Ground-state bootstrap of coupled anharmonic modes

On the whole of ℝ², with ħ = 1, H = ½(p_x² + p_y²) + V and
  V = −2x² + x⁴ − 0.5y² + 0.25y⁴ + 0.25xy³.
Bound the ground energy E₀ on both sides.

Bounds, including derived ones, are rounded outwards (lower ones down, upper ones up). Widths, growth factors and percentages come from the printed numbers, and keep two significant digits.

The ground state is invariant under (x, y) → (−x, −y). The partial derivatives of V are
  V_x = 4x³ + 0.25y³ − 4x
  V_y = 0.75xy² + y³ − y
Stationarity, ⟨[H, O]⟩ = 0, gives
  O = xp_x: ⟨p_x²⟩ = 4⟨x⁴⟩ + 0.25⟨xy³⟩ − 4⟨x²⟩
  O = yp_y: ⟨p_y²⟩ = 0.75⟨xy³⟩ + ⟨y⁴⟩ − ⟨y²⟩
  O = xp_y − yp_x: −4⟨x³y⟩ + 0.75⟨x²y²⟩ + ⟨xy³⟩ − 0.25⟨y⁴⟩ + 3⟨xy⟩ = 0
So E₀ = ⟨ε⟩, with ε = 3x⁴ + 0.75xy³ + 0.75y⁴ − 4x² − y².

Every state has ⟨O†O⟩ ≥ 0, and the ground state also has ⟨O†[H, O]⟩ ≥ 0, as O cannot lower its energy. For O = ∂_x + W, with a polynomial W, these are ⟨P⟩ ≥ 0 and ⟨N⟩ ≥ 0, where
  P = xV_x + W² − W_x, N = ½V_xx − 2WV_x + 0.5|∇W|², and likewise in the other variables.

From below:
  O = ∂_x + 0.7x + 0.3y: P₁ = 4x⁴ + 0.25xy³ − 3.51x² + 0.42xy + 0.09y² − 0.7
  O = ∂_y + 0.3x + 0.4y: P₂ = 0.75xy³ + y⁴ + 0.09x² + 0.24xy − 0.84y² − 0.4
  ε − 0.5P₁ − 0.5P₂ = x⁴ + 0.25xy³ + 0.25y⁴ − 2.29x² − 0.33xy − 0.625y² + 0.55
This equals −1.33 + vᵀGv, where the positive pivots of G's Gaussian elimination show that it is a sum of squares:
  v = (y², xy, x², 1), G = [0.25, 0.125, −0.04, −0.3125; 0.125, 0.08, 0, −0.165; −0.04, 0, 1, −1.145; −0.3125, −0.165, −1.145, 1.88], pivots ≈ 0.25, 0.018, 0.97, 0.038
Hence E₀ ≥ −1.33.

From above:
  O = ∂_x + 2.38x + 0.112y: N₃ = −19.04x⁴ − 0.896x³y − 1.19xy³ − 0.056y⁴ + 25.04x² + 0.896xy + 0.838472
  O = ∂_y + 0.112x + 1.68y: N₄ = −0.168x²y² − 2.744xy³ − 3.36y⁴ + 0.974xy + 4.86y² + 0.917472
  −ε − 0.17N₃ − 0.25N₄ = 0.2368x⁴ + 0.15232x³y + 0.042x²y² + 0.1383xy³ + 0.09952y⁴ − 0.2568x² − 0.39582xy − 0.215y² − 0.37190824
This equals −0.68 + vᵀGv:
  v = (y², xy, x², 1), G = [0.09952, 0.06915, −0.05, −0.1075; 0.06915, 0.142, 0.07616, −0.19791; −0.05, 0.07616, 0.2368, −0.1284; −0.1075, −0.19791, −0.1284, 0.30809176], pivots ≈ 0.10, 0.094, 0.081, 0.013
Hence E₀ ≤ 0.68.

Give weight 1 to x and y and weight 2 to each momentum. Both conditions, for all O up to a total weight, and stationarity, for products of two such O, form a semidefinite program in the moments. Its least and greatest ⟨H⟩ bound E₀, and its duals are checked exactly. The width between the bounds is relative to the zero-point energy, E₀ − min V ≈ 1.71.

constraints | free moments | lower | upper | width | seconds
⟨V⟩ with position moments only | 8 | −1.7439 | none | — | 0.02
weight 2, without ⟨O†[H, O]⟩ ≥ 0 | 7 | −1.27 | none | — | 0.02
weight 2 (8 operators) | 7 | −1.27 | 0.48 | 1.0 | 0.05
weight 3 (16 operators) | 15 | −0.095 | 0.28 | 0.22 | 0.06
weight 4 (30 operators) | 24 | −0.03919 | 0.07 | 0.064 | 0.1
weight 5 (50 operators) | 39 | −0.038479 | −0.0371 | 8.1×10⁻⁴ | 0.5
weight 6 (80 operators) | 55 | −0.03846630 | −0.038455 | 6.6×10⁻⁶ | 2
weight 7 (120 operators) | 79 | −0.03846603 | −0.03846593 | 5.8×10⁻⁸ | 9

Trial states give E₀ ≤ 0.017 (Hartree product) and E₀ ≤ −0.03846601 (44 oscillator states a variable). The bootstrap's upper bound passes the first at weight 5.

With constraints left out at weight 5, each bound's distance from the opposite end of the best interval, [−0.03846603, −0.03846601], grows by the factor in brackets:

restriction | lower | upper
momenta appear in no product | −0.110 (×5500) | 0.37 (×300)
no product of two momenta | −0.0396 (×87) | 0.058 (×71)
no O above weight 2 mixes variables | −0.0453 (×530) | 0.036 (×55)
⟨O†[H, O]⟩ ≥ 0 only to weight 4, stationarity kept | −0.03919 (×56) | 0.07 (×79)
⟨O†O⟩ only to weight 4 | −0.03859 (×9.5) | −0.016 (×16)

The same constraints bound other means. The further columns are uncertified.

mean of | certified at weight 5 | a loose optimum at weight 2, without ⟨O†[H, O]⟩ ≥ 0 | Hartree product state
x² | [0.62694, 0.62754] | 1.199 | 0.58
y² | [0.8307, 0.8320] | 1.90 | 0.67
xy | [−0.2610, −0.2594] | −0.93 | 0 within 10⁻⁴
x⁴ | [0.8263, 0.8277] | 1.438 | 0.73
p_x² | [0.6593, 0.6618] | 0.34 | 0.60

The loose optimum has ⟨x⁴⟩/⟨x²⟩² = 1.00, as if |x| took a single value, while the true ratio is in [2.098, 2.106]. O = −0.96x + y + 0.11x³ − 0.03x²y + 0.04xy² has zero mean, ⟨O[H, O]⟩ ≤ 0.7417 and ⟨O²⟩ ≥ 1.551, so E₁ − E₀ ≤ 0.479 (diagonalization gives 0.465). A Gaussian with variances 0.44 and 0.58 gives E₀ ≤ 0.163, above the best upper bound by 12% of the zero-point energy.